The spin population of C4 in the p-benzosemiquinone anion from energy bounds alone

The p-benzosemiquinone anion, C₆H₄O₂⁻, is the planar ring C(O)–CH–CH–C(O)–CH–CH, numbered 1 to 6 in that order, with O7 on C1 and O8 on C4. The ring atoms lie on a circle in the yz plane, with z pointing from its centre to C1 and numbers increasing from +z towards +y, and outside bonds are radial. Its bonds, and their symmetric copies, are C1–C2 = 1.45, C2–C3 = 1.38, C1–O7 = 1.27 and C–H = 1.09 Å. Ĥ is the Coulomb Hamiltonian of 9 π electrons (48 more are frozen) in 8 orbitals: π₁² π₂² π₃² π₄² π₅¹ of Hartree–Fock (ROHF) in cc-pVDZ, and the 3 virtual π combinations closest to the STO-3G space. Its rounded integrals define a finite-basis problem, not the continuum one. Energies are in mEh, with totals counted from E(ROHF) = −379.275 Eh. The spin-averaged Fock levels are π₁ −377 (18% each on C1 and C4), π₂ −325 (29% each on O7 and O8), π₃ −204 (27% each on O7 and O8), π₄ −198, π₅ 77 (18% each on O7 and O8), π₆ 409, π₇ 464 (32% each on C1 and C4) and π₈ 633 (19% each on C1 and C4). Percentages are uncertified weights of orbitals on atoms and, below, of vectors in excitations i → a of the ROHF determinant (only the largest are listed).

ψ is the lowest of 602 ²B₂g states (in D₂h), and A is the spin population of C4, n↑ − n↓ on that atom for the largest S_z, averaged over its D₂h images. Operators are projected on these states. Atomic orbitals are the valence STO-3G functions, projected on the active orbitals and Löwdin-orthogonalized. Enclose ⟨A⟩ in ψ from the concavity of the lowest energy of Ĥ + λA, using a sharp floor under the second level and these trial states, found anew at each λ in fixed orbitals: configuration interaction with at most a given number of unpaired electrons, the seniority. Bounds are rounded outwards. Widths are taken from the printed bounds; other table entries, intermediate steps and diagnostics use unrounded values.

As exceptions, the worked example's bounds on ⟨A⟩, its δ and each λ* come from the printed numbers. The Ritz bound U is rounded up, and Temple's L down.

The ROHF value is 0.128. A's spectrum lies between A₋ = −1 and A₊ = 1. With ψ as a trial state, the lowest ²B₂g level of Ĥ + λ(A − 0.13) obeys E₀(λ) ≤ E₀(0) + λ(⟨A⟩ − 0.13). So ⟨A⟩ is enclosed by a Ritz bound U ≥ E₀(0) and Temple's L = E − σ²/(β − E) ≤ E₀(±λ), where E and σ are a trial state's mean energy and spread. β is the second level (at λ = 0, 73% π₂ → π₅) rounded down, and is proved by an untimed Cholesky factorization after lifting the lowest state. λ is in mEh.

Seniority 5 (560 functions) has U = −71.33. At λ = 100, L = −79.096 − 34.554²/(174 + 79.096) ≈ −83.82, so ⟨A⟩ ≥ 0.13 + (−83.82 + 71.33)/100 ≈ 0.00. At λ = −100, L = −70.094 − 32.074²/(143 + 70.094) ≈ −74.93, so ⟨A⟩ ≤ 0.13 + (−71.33 + 74.93)/100 ≈ 0.17.
λ | E | σ | β | L | ⟨A⟩
−500 | −138.33 | 48.9 | 63 | −150.21 | ≤ 0.29
−200 | −76.39 | 34.1 | 126 | −82.15 | ≤ 0.19
−100 | −70.09 | 32.1 | 143 | −74.93 | ≤ 0.17
−50 | −69.82 | 32.0 | 151 | −74.46 | ≤ 0.20
0 | −71.33 | 32.4 | 159 | −75.91 | –
50 | −74.48 | 33.3 | 167 | −79.09 | ≥ −0.03
100 | −79.10 | 34.6 | 174 | −83.82 | ≥ 0.00
200 | −92.08 | 37.5 | 186 | −97.14 | ≥ 0.00
500 | −151.60 | 46.9 | 162 | −158.63 | ≥ −0.05

Summed over excited states, the uncertified curvature −E₀″(0) is χ = 2×0.186²/231 (73% π₂ → π₅) + 2×0.163²/349 (49% π₅ → π₈) + 2×0.124²/402 (35% π₃ → π₇) + 2×0.124²/477 (16% π₂ π₃ → π₅ π₇) + … ≈ 0.000662. If the uncertainty δ = U − L(0) = 4.58 and χ stayed constant, ±λ would give a width of 2δ/λ + χλ, which is least, 0.16, at λ* = √(9.16/0.000662) ≈ 120. Of the actual 0.17, rounding aside, about 52% comes from the errors of L, 41% from curvature and the rest from the error of U.

For each trial space, trying round λ in a range set by λ*, the excitation gap and A's spread, and with the width in units of 0.0454, the distance from ROHF's 0.1278 to the uncertified true 0.0824:
trial | dimension | ms each | δ | λ* | best λ tried | lower | upper | width
ROHF | 1 | <0.1 | 380 | 1100 | 500, −200 | A₋ | A₊ | 44
seniority 1 | 105 | 0.4 | 290 | 940 | ±500 | −0.8 | A₊ | 40
seniority 3 | 365 | 4 | 120 | 600 | 500, −1000 | −0.27 | 0.58 | 19
seniority 5 | 560 | 11 | 4.6 | 120 | ±100 | 0.00 | 0.17 | 3.7

Of the uncertified shift, −0.0454, changes of spin occupation (chiefly π₂ +0.008, π₃ +0.013, π₅ −0.052, π₆ +0.017 and π₇ +0.009) supply −0.0007. The other −0.0447 is off-diagonal, A_pq times the spin density matrix, with its largest terms from π₂–π₅ (2×0.154×(−0.0631) ≈ −0.019), π₂–π₈ (2×0.186×(−0.0325) ≈ −0.012) and π₁–π₇ (2×0.238×(−0.0232) ≈ −0.011).